Onsager's lower bound for Cm⁵⁷⁺

Cm⁵⁷⁺ (yttrium-like curium) has 39 electrons and a fixed nucleus, with H = Σᵢ(−½∇ᵢ² − 96/rᵢ) + W (continuum, nonrelativistic, atomic units), where W sums 1/rᵢⱼ over 741 pairs. Bound its lowest energy E by replacing W with a one-electron potential.

Bounds are rounded outwards (lower ones down, upper ones up). Gaps and percentages come from the printed numbers.

The Hartree–Fock determinant [Kr] 4d³ ⁴F gives E ≤ −25868. Its repulsion, 4538, is a spherical Hartree energy of 4873 less X = 335 for exchange and self-interaction. Dropping W leaves hydrogenic shells with 2, 8, 18 and 11 electrons, so E ≥ −96²(2/2 + 8/8 + 18/18 + 11/32) = −30816.

Smear each electron into a unit cloud ∝ exp(−|x − xᵢ|²/s²). By Newton's theorem two clouds repel by at most 1/rᵢⱼ, and the 39 clouds minus any screening charge σ have positive Coulomb energy, a square that we drop. If σ is a sum of Gaussians with charges q and radii a,

W ≥ Σᵢu(rᵢ) − D,  u(r) = Σq erf(r/√(a² + s²))/r − 1/(√(2π)s),  D = ΣΣqq′/√(π(a² + a′²)).

The electrons are now independent, so E is at least the sum of the 39 lowest levels of −½∇² − 96/r + u, less D. One Gaussian, with q = 34.7, a = 0.11 and s = 0.034, makes u = 34.7 erf(r/√0.013256)/r − 1/(0.034√(2π)) and D = 34.7²/(0.11√(2π)) ≤ 4366.94. Sturm counts bound the levels from below, per electron: 1s² −4282.40, 2s² −857.87, 2p⁶ −848.82, 3s² −303.36, 3p⁶ −293.81, 3d¹⁰ −271.73, 4s² −159.76, 4p⁶ −155.31, 4d³ −146.00, so E ≥ −22149.72 − 4366.94 ≥ −26517.

Mean radii run from 0.016 to 0.31, so let each electron take, at each r, the allowed s that makes u largest. Each row refits the parameters (the first four rows start from the later ones), and its gap is measured from −25868.

Gaussians in σ | total charge | allowed widths | E ≥ | gap | gap/X | seconds
1 | 34.7 | 0.034 | −26517 | 649 | 1.94 | 1
4 | 39.14 | 0.031 | −26397 | 529 | 1.58 | 1
4 | 39 | 0.02, 0.052 | −26261 | 393 | 1.17 | 1
4 | 38.96 | 0.017, 0.037, 0.085 | −26223 | 355 | 1.06 | 1
1 | 33.2 | all | −26384 | 516 | 1.54 | 0.8
2 | 37.3 | all | −26204 | 336 | 1.00 | 1
3 | 38.8 | all | −26185 | 317 | 0.946 | 2
4 | 38.9 | all | −26183 | 315 | 0.940 | 3

Of the first row's gap, more Gaussians alone remove 18%, free widths alone 20%, and both 51%.

With the single width 0.031, (q, a) = (0.94, 0.034), (4.7, 0.043), (16.8, 0.099), (16.7, 0.24) gives D ≤ 4558.62 and, per electron, the lower bounds 1s² −4243.77, 2s² −845.63, 2p⁶ −830.91, 3s² −301.58, 3p⁶ −292.13, 3d¹⁰ −271.41, 4s² −151.97, 4p⁶ −147.46, 4d³ −138.41, so E ≥ −21838.23 − 4558.62 ≥ −26397.

The last row's (q, a) = (1.6, 0.015), (5.9, 0.042), (17.1, 0.11), (14.3, 0.26) gives D ≤ 4694.75 (the unrounded sum of self-energies near 68.1, 331, 1060, 314 and cross terms near 239, 278, 99.1, 967, 361, 977). At a few radii, with one term for each Gaussian and the smeared electron's self-energy last, adding the terms as rounded:

r | best s | u(r) | screened charge 96 − ru
0.01 | 0.011 | 88 + 151 + 174 + 62 − 36 = 439 | 91.6
0.02 | 0.014 | 67 + 141 + 172 + 62 − 28 = 414 | 87.7
0.05 | 0.022 | 31.7 + 102.0 + 161.3 + 61.1 − 18.1 = 338.0 | 79.1
0.1 | 0.036 | 16.0 + 58.4 + 133.1 + 58.6 − 11.1 = 255.0 | 70.5
0.2 | 0.067 | 8.0 + 29.5 + 83.1 + 50.6 − 6.0 = 165.2 | 63.0
0.5 | 0.19 | 3.20 + 11.80 + 34.16 + 27.80 − 2.10 = 74.86 | 58.6

Its lowest levels, beside those of the bare nucleus:

subshell | electrons | −96²/2n² | level ≥ | running sum
1s | 2 | −4608 | −4184.63 | −8369.26
2s | 2 | −1152 | −835.51 | −10040.28
2p | 6 | −1152 | −815.51 | −14933.34
3s | 2 | −512 | −297.85 | −15529.04
3p | 6 | −512 | −288.09 | −17257.58
3d | 10 | −512 | −269.77 | −19955.28
4s | 2 | −288 | −145.32 | −20245.92
4p | 6 | −288 | −140.76 | −21090.48
4d | 3 | −288 | −132.50 | −21487.98

So E ≥ −21487.98 − 4694.75 ≥ −26183, and the gap of 315 is 1.2% of the upper bound's size and 6.9% of the repulsion. Deleting each Gaussian in turn, without refitting, costs 64, 362, 1137 and 321.

Evaluating each step in the determinant splits the gap (uncertified):

source | first row | last row
smearing | 292.6 | 139.6
square: clouds about their spherical mean | 235.9 | 173.3
square: that mean minus σ | 110.1 | 0.2
the rest: orbital relaxation, mesh and rounding | 10.4 | 1.9

The hole energy, u minus the potential of σ, stands in for exchange. Per electron:

orbital | ⟨r⟩ | s there | exchange | hole energy | ratio
1s | 0.016 | 0.012 | −33.9 | −51.3 | 1.5
2s | 0.066 | 0.027 | −14.1 | −24.4 | 1.7
2p | 0.055 | 0.024 | −14.0 | −27.2 | 1.9
3s | 0.16 | 0.054 | −6.95 | −12.7 | 1.8
3p | 0.15 | 0.050 | −6.82 | −13.5 | 2.0
3d | 0.13 | 0.045 | −6.61 | −14.4 | 2.2
4s | 0.31 | 0.11 | −3.35 | −6.61 | 2.0
4p | 0.31 | 0.11 | −3.05 | −6.82 | 2.2
4d | 0.29 | 0.10 | −3.12 | −7.05 | 2.3

Summed over the determinant's electrons, hole energies overshoot exchange by 35, 100, 129 and 41 in shells n = 1, 2, 3 and 4. The gap is 2.4 times the 4d orbital's binding energy, 130.